A massless particle in a sum of two powers: local-energy bounds for a nonlocal operator

In the continuum in three dimensions (ħ = c = 1), H = |p| + V(r), where |p| = √(−∇²) and V = r² + 15√r. Bound the lowest level E for ℓ = 0, ℓ = 1 and ℓ = 3. Gaps are relative to the kinetic energy.

Bounds are rounded outwards (lower ones down, upper ones up). Gaps come from the printed numbers.

Dividing out r^ℓ turns each sector into the radial problem in D = 3 + 2ℓ dimensions. The kernel of |p| is negative off the diagonal, so Barta's inequality survives: E ≥ inf L, with L = V + (|p|ψ)/ψ, for any positive ψ. Take ψ = z^h Q(z), with z = a²/(a² + r²), h = (D + 1)/2 and a polynomial Q. Since z^h is the Poisson kernel, |p| acts on it by a derivative in a, and further derivatives give |p|z^(h+j) = z^h Tⱼ(z)/a, with T₀ = 2hz − 1 and Tⱼ₊₁ = Tⱼ + [Tⱼ/2 − (1 − z)(hTⱼ + zTⱼ′)]/(h + j). For each number of terms, a is chosen anew and linear programs choose Q, which is rounded to integers, and interval arithmetic proves each infimum. The tables show L at a few radii, the Ritz upper bound from the same functions, and the gap between the two bounds.

For ℓ = 0, D = 3, and the recursion starts with T₀ = −1 + 4z, T₁ = −1/4 − 2z + 6z², T₂ = −1/8 − z/2 − 3z² + 8z³ and T₃ = −5/64 − z/4 − 3z²/4 − 4z³ + 10z⁴.
- a = 0.25 and Q = 1 give L = V + (−4 + 16z) ≥ 10, tightest at r ≈ 0.47. This ψ has ⟨|p|⟩ = 6 and ⟨V⟩ ≈ 6.6916.
- a = 0.3 and Q = 3 + z give L = V + (−65 + 200z + 120z²)/(6Q) ≥ 10.6, tightest at r ≈ 0 and 0.47.
- a = 0.25 and Q = 13 − 20z + 11z² give L = V + (−75 + 692z − 1224z² + 704z³)/(2Q) ≥ 11.9, tightest at r ≈ 0.17 and 0.47.
- a = 0.25 and Q = 29 − 29z − 84z² + 259z³ − 262z⁴ + 95z⁵ give L ≥ 12.09, tightest at r ≈ 0.24 and 0.47.
- With four terms the search removed under 15% of the error, so no bound is listed.
terms | L(0.05) | L(0.15) | L(0.3) | L(0.6) | L(1.5) | lower | upper | gap | lower bound's time
1 | 14.74 | 13.60 | 10.86 | 10.35 | 17.05 | 10 | 12.692 | 64% | 7 ms
2 | 13.56 | 13.37 | 11.40 | 10.93 | 17.49 | 10.6 | 12.248 | 39% | 0.2 s
3 | 14.09 | 11.95 | 12.18 | 12.12 | 18.33 | 11.9 | 12.240 | 8.1% | 0.2 s
6 | 13.33 | 12.17 | 12.13 | 12.26 | 18.32 | 12.09 | 12.220 | 3.1% | 0.4 s
With up to eight terms Ritz reaches 12.214, which leaves a gap of 3.0% of the kinetic energy, itself about 4.19.

For ℓ = 1, D = 5, and the recursion starts with T₀ = −1 + 6z, T₁ = −1/6 − 2z + 8z², T₂ = −1/16 − 3z/8 − 3z² + 10z³ and T₃ = −1/32 − 3z/20 − 3z²/5 − 4z³ + 12z⁴.
- a = 0.3 and Q = 1 give L = V + (−10 + 60z)/3 ≥ 12.6, tightest at r ≈ 0.59. This ψ has ⟨|p|⟩ = 25/3 and ⟨V⟩ ≈ 7.7149.
- a = 0.4 and Q = 1 + z give L = V + (−35 + 120z + 240z²)/(12Q) ≥ 13.5, tightest at r ≈ 0 and 0.61.
- a = 0.4 and Q = 7 − 12z + 8z² give L = V + (−55 + 630z − 1200z² + 800z³)/(4Q) ≥ 14.58, tightest at r ≈ 0 and 0.35.
- a = 0.4 and Q = 12 − 3z − 21z² + 19z³ give L = V + (−1725 + 13284z + 4416z² − 45760z³ + 36480z⁴)/(64Q) ≥ 14.85, tightest at r ≈ 0.29 and 0.58.
- a = 0.4 and Q = 11 + 348z − 1398z² + 2372z³ − 1935z⁴ + 625z⁵ give L ≥ 14.995, tightest at r ≈ 0.20, 0.37 and 0.67.
terms | L(0.08) | L(0.25) | L(0.5) | L(1) | L(2.5) | lower | upper | gap | lower bound's time
1 | 19.59 | 16.03 | 12.82 | 14.32 | 26.92 | 12.6 | 16.049 | 66% | 8 ms
2 | 17.09 | 16.06 | 13.76 | 14.98 | 27.38 | 13.5 | 15.077 | 30% | 0.1 s
3 | 17.59 | 15.04 | 14.79 | 16.51 | 28.48 | 14.58 | 15.077 | 9.5% | 0.2 s
4 | 17.61 | 14.92 | 14.88 | 16.12 | 28.14 | 14.85 | 15.061 | 4.0% | 0.4 s
6 | 16.742 | 15.032 | 15.033 | 15.525 | 25.60 | 14.995 | 15.0488 | 1.0% | 0.6 s
With up to eight terms Ritz reaches 15.0486, which leaves a gap of 1.0% of the kinetic energy, itself about 5.23.

For ℓ = 3, D = 9, and the recursion starts with T₀ = −1 + 10z, T₁ = −1/10 − 2z + 12z², T₂ = −1/40 − z/4 − 3z² + 14z³ and T₃ = −1/112 − z/14 − 3z²/7 − 4z³ + 16z⁴.
- a = 0.5 and Q = 1 give L = V + (−2 + 20z) ≥ 17.6, tightest at r ≈ 0.81. This ψ has ⟨|p|⟩ = 9 and ⟨V⟩ ≈ 10.4244.
- a = 0.5 and Q = 5 − 11z + 7z² give L = V + (−163 + 2810z − 6120z² + 3920z³)/(20Q) ≥ 18.73, tightest at r ≈ 0.79.
- a = 0.6 and Q = 12 + 52z − 143z² + 95z³ give L = V + (−8105 + 25180z + 566880z² − 1333920z³ + 851200z⁴)/(336Q) ≥ 18.79, tightest at r ≈ 0.44 and 0.79.
- a = 0.6 and Q = 1 + 32758z − 119615z² + 191497z³ − 152410z⁴ + 49829z⁵ give L ≥ 18.857, tightest at r ≈ 0, 0.39 and 0.69.
- With two terms the search removed under 15% of the error, so no bound is listed.
terms | L(0.12) | L(0.4) | L(0.8) | L(1.5) | L(4) | lower | upper | gap | lower bound's time
1 | 22.12 | 19.84 | 17.67 | 20.62 | 44.31 | 17.6 | 19.425 | 27% | 4 ms
3 | 24.82 | 18.79 | 18.73 | 21.39 | 44.75 | 18.73 | 18.927 | 2.9% | 0.2 s
4 | 22.34 | 18.85 | 18.80 | 21.15 | 44.34 | 18.79 | 18.916 | 1.9% | 0.2 s
6 | 21.656 | 18.859 | 18.879 | 20.822 | 40.51 | 18.857 | 18.9112 | 0.81% | 0.4 s
With up to eight terms Ritz reaches 18.9110, which leaves a gap of 0.80% of the kinetic energy, itself about 6.73.

The step from ℓ = 0 to ℓ = 1 is between 2.78 and 2.96.